Delsarte–Yudin bounds for 17 axes on ℝP² with the double-Gaussian potential exp(−2.5r²) − 0.5 exp(−7.5r²)

N = 17 undirected axes in ℝ³ act as classical particles. Two at an angle θ have the distance r = sin θ. The energy E sums exp(−2.5r²) − 0.5 exp(−7.5r²) over all 136 pairs, and E₀ is its minimum. Particles may coincide.

Bounds are rounded outwards (lower ones down, upper ones up). Gaps and the slack on the trial come from the printed bounds.

Write exp(−2.5r²) − 0.5 exp(−7.5r²) as f(t), with t = cos²θ. The zonal polynomials of ℝP² are P₁ = (3t − 1)/2, P₂ = (35t² − 30t + 3)/8, P₃ = (231t³ − 315t² + 105t − 5)/16, P₄ = (6435t⁴ − 12012t³ + 6930t² − 1260t + 35)/128, P₅ = (46189t⁵ − 109395t⁴ + 90090t³ − 30030t² + 3465t − 63)/256, … By the addition theorem, each structure factor S_k = 1 + (2/17) Σ_pairs P_k(t) is a sum of squares. For h = Σ c_k P_k,
E = 144.5 c₀ − 8.5 h(1) + Σ_pairs (f − h) + 8.5 Σ_(k≥1) c_k S_k,
so E₀ ≥ 144.5 c₀ − 8.5 h(1) if h ≤ f and c₁, c₂, … ≥ 0. Numerically f = 0.220 + 0.334 P₁ + 0.0577 P₂ − 0.0464 P₃ − 0.0391 P₄ − 0.0177 P₅ − 0.00602 P₆ + … The negative P₃ term rules out h = f.

Linear programs find h, and interval arithmetic proves h ≤ f. The dual optimum (uncertified) gives a particle w partners at each contact point t, and its first negative S_k shows the least degree worth trying next.
degree | t (w) with w ≥ 0.01 | f(t) | lower bound | next S_k ≤ −0.002 (k ≤ 30) | seconds
1 | 0.292 (16) | 0.168 | 22.81 | S₂ = −4.5 | 0.07
2 | 0.2 (14.2), 1 (1.8) | 0.134, 0.5 | 23.9390 | – | 0.04

The best of 300 descents puts the particles on 6 sites, to within r = 0.02: 5 sites holding 3 and 1 site holding 2. Pairs of sites lie at t = 0.166 (×5), 0.214 (×5), 0.222 (×5). Its S_k start 0.015, 0.16, 7.4, 0.091, 2.4, 5.6. Its verified energy gives 23.9390 ≤ E₀ ≤ 24.0387. Random positions average 29.918, so the correlation energy (the amount that the upper bound saves) is 5.879. Relative to the correlation energy, the gap is 21% at degree 1 and 1.7% at 2.

A short certificate is exactly
h = 0.195079 + 0.26825 P₁ + 0.03667 P₂,
with h ≤ f proved on 10 subintervals. It has h(1) = 0.499999 against f(1) = 0.5, so E₀ ≥ 23.9389. Its slack on the trial is 0.0998. From unrounded values, the S_k supply 83.3% of that, including S₁ (34.8%) and S₂ (48.5%). The table shares out the rest, assigning the trial's pairs to the nearest local minimum of f − h.
t | P₁, P₂ | f | h | pairs | share of slack
0.2 | −0.2, −0.2 | 0.134096 | 0.134095 | 120 | 16.7%
1 | 1, 1 | 0.500000 | 0.499999 | 16 | under 0.1%

The same h gives E₀ ≥ 0.0975395N² − 0.2499995N for every N.
N | lower | trial's sites × occupancy | upper
15 | 18.196 | 3×3 + 3×2 | 18.375
16 | 20.970 | 4×3 + 2×2 | 21.131
17 | 23.9389 | 5×3 + 1×2 | 24.0387
18 | 27.102807 | 6×3 | 27.102948
19 | 30.461 | 1×4 + 5×3 | 30.570

Must particles come close? If all pairs have r ≥ r₀, h ≤ f is only needed there, and degree 30 gives E ≥ 23.9521 for r₀ = 0.02, E ≥ 24.0216 for r₀ = 0.05 and E ≥ 24.257 for r₀ = 0.1. The last exceeds the upper bound, so every ground state has a pair with r < 0.1.